Quantum Max Cut on a triangulated polyhedron with 12 vertices, with weights

On 12 qubits, hᵢⱼ = (1 − SWAPᵢⱼ)/2 projects on a singlet. Bound the top eigenvalue λ of Σ w hᵢⱼ over the 30 edges:
w = 3 on the path 1–2–…–5, the path 7–8–…–11, 1–4, 2–4, 2–11, 2–12, 4–6, 5–8, 6–8, 7–10, 8–10, 10–12
w = 2 on 5–11, 6–12
w = 1 on 1–5, 1–11, 3–6, 3–12, 5–6, 5–9, 6–7, 7–12, 9–11, 11–12

Bounds are rounded outwards (lower ones down, upper ones up). Percentages come from the printed bounds, and the share of λ that the matching achieves is rounded down.

Any state's score bounds λ from below. A maximum cut, {1,3,4,7,8,9,11,12} | {2,5,6,10}, misses 1–4, 1–11, 3–4, 3–12, 5–6, 7–8, 7–12, 8–9, 9–11, 11–12, and scores 50/2 as a product state. Singlets on the matching 1–4, 2–3, 5–11, 6–12, 7–10, 8–9 leave 1/4 on the other edges, and score 16 + 52/4 = 29.

From above, a star of d edges has Σh ≤ (d+1)/2, so the positive parts of 2⟨h⟩ − 1 form a fractional matching. Its dual, yᵢ + yⱼ ≥ w with y = 3 on {8,10}, 2 on {2,4} and 1 on {1,3,5,6,11,12} (0 elsewhere), gives λ ≤ (68 + 16)/2 = 42.

Squares of Hermitian operators are nonnegative, and expand by h² = h and {hᵢⱼ, hᵢₖ} = (hᵢⱼ + hᵢₖ − hⱼₖ)/2. Images are under the 8 symmetries generated by (2 4)(5 11)(6 12)(8 10), (1 3)(5 6)(7 9)(11 12) and (1 9)(2 10)(3 7)(4 8).
  (5 − 2(h₁,₂ + h₂,₃ + h₂,₁₁ + h₂,₁₂) − h₂,₄)² = 25 − 9(h₁,₂ + h₂,₃ + h₂,₁₁ + h₂,₁₂) − 5h₂,₄ − 2(h₁,₃ + h₁,₁₁ + h₁,₁₂ + h₃,₁₁ + h₃,₁₂ + h₁₁,₁₂) − (h₁,₄ + h₃,₄ + h₄,₁₁ + h₄,₁₂), weight 17, 4 images
  (6 − 3(h₁,₂ + h₂,₃) − 2(h₂,₄ + h₂,₁₁ + h₂,₁₂))² = 36 − 13.5(h₁,₂ + h₂,₃) − 10(h₂,₄ + h₂,₁₁ + h₂,₁₂) − 4.5h₁,₃ − 3(h₁,₄ + h₁,₁₁ + h₁,₁₂ + h₃,₄ + h₃,₁₁ + h₃,₁₂) − 2(h₄,₁₁ + h₄,₁₂ + h₁₁,₁₂), weight 4, 4 images
  (6 − (h₁,₅ + h₅,₉) − 2(h₄,₅ + h₅,₈) − 4h₅,₁₁)² = 36 − 6.5(h₁,₅ + h₅,₉) − 12(h₄,₅ + h₅,₈) − 20h₅,₁₁ − (h₁,₄ + h₁,₈ + h₄,₉ + h₈,₉) − 0.5h₁,₉ − 2(h₁,₁₁ + h₄,₈ + h₉,₁₁) − 4(h₄,₁₁ + h₈,₁₁), weight 4, 4 images
The weighted sum is ≥ 0, with constant 4×17×25 + 4×4×36 + 4×4×36 = 2852. Dropping non-edges, each coefficient of −h should reach 80w:
  8 edges like 1–2: 17×9 + 17×1 + 4×13.5 + 4×3 + 4×1 = 240
  8 edges like 1–5: 17×2 + 4×3 + 4×6.5 + 4×2 = 80
  2–4, 8–10: 2×17×5 + 2×4×10 = 250
  8 edges like 2–11: 17×9 + 4×10 + 4×12 = 241
  5–6, 11–12: 2×17×2 + 2×4×2 = 84
  5–11, 6–12: 2×4×20 = 160
So λ ≤ 2852/80 = 35.65.

Diagonalization certifies 32.7938 ≤ λ ≤ 32.7939. Measured from the lower end, the stars are 28% off and these squares 8.7%. At level k of a hierarchy, a semidefinite program finds the best sum of squares of degree-k polynomials in Paulis or swaps:
  Pauli level 1 (15 moments): λ ≤ 45.5072, 39% off
  swap level 1 (240 moments, 0.1 s): λ ≤ 33.6643, 2.7% off
  Pauli level 2 (240 moments, 0.2 s): λ ≤ 33.3508, 1.7% off

Uncertified ⟨h⟩ at swap level 1 (in brackets, the top eigenstate), for one edge of each symmetry class: 0.56 (0.58) on 1–2, 0.24 (0.28) on 1–5, 0.27 (0.27) on 2–4, 0.57 (0.50) on 2–11, 0.07 (0.09) on 5–6, 0.72 (0.73) on 5–11.

Total spin 6 scores 0. For each lower total spin S, the top eigenvalue, and its bound from swap level 1 with ⟨hS²⟩ = S(S+1)⟨h⟩ imposed:
  S = 5, irrep [11,1], dimension 12 − 1 = 11: x/2 ≈ 10.854, where x² − 30x + 180 = 0; bound 10.877
  S = 4, irrep [10,2], dimension 66 − 12 = 54: 20.259; bound 20.723
  S = 3, irrep [9,3], dimension 220 − 66 = 154: 27.044; bound 27.819
  S = 2, irrep [8,4], dimension 495 − 220 = 275: 31.666; bound 32.257
  S = 1, irrep [7,5], dimension 792 − 495 = 297: 32.505; bound 33.659
  S = 0, irrep [6,6], dimension 924 − 792 = 132: 32.794; bound 33.623
Only S = 0 and 1 have bounds reaching λ.

By the printed squares alone, the matching achieves 29/35.65 ≥ 81.3% of λ.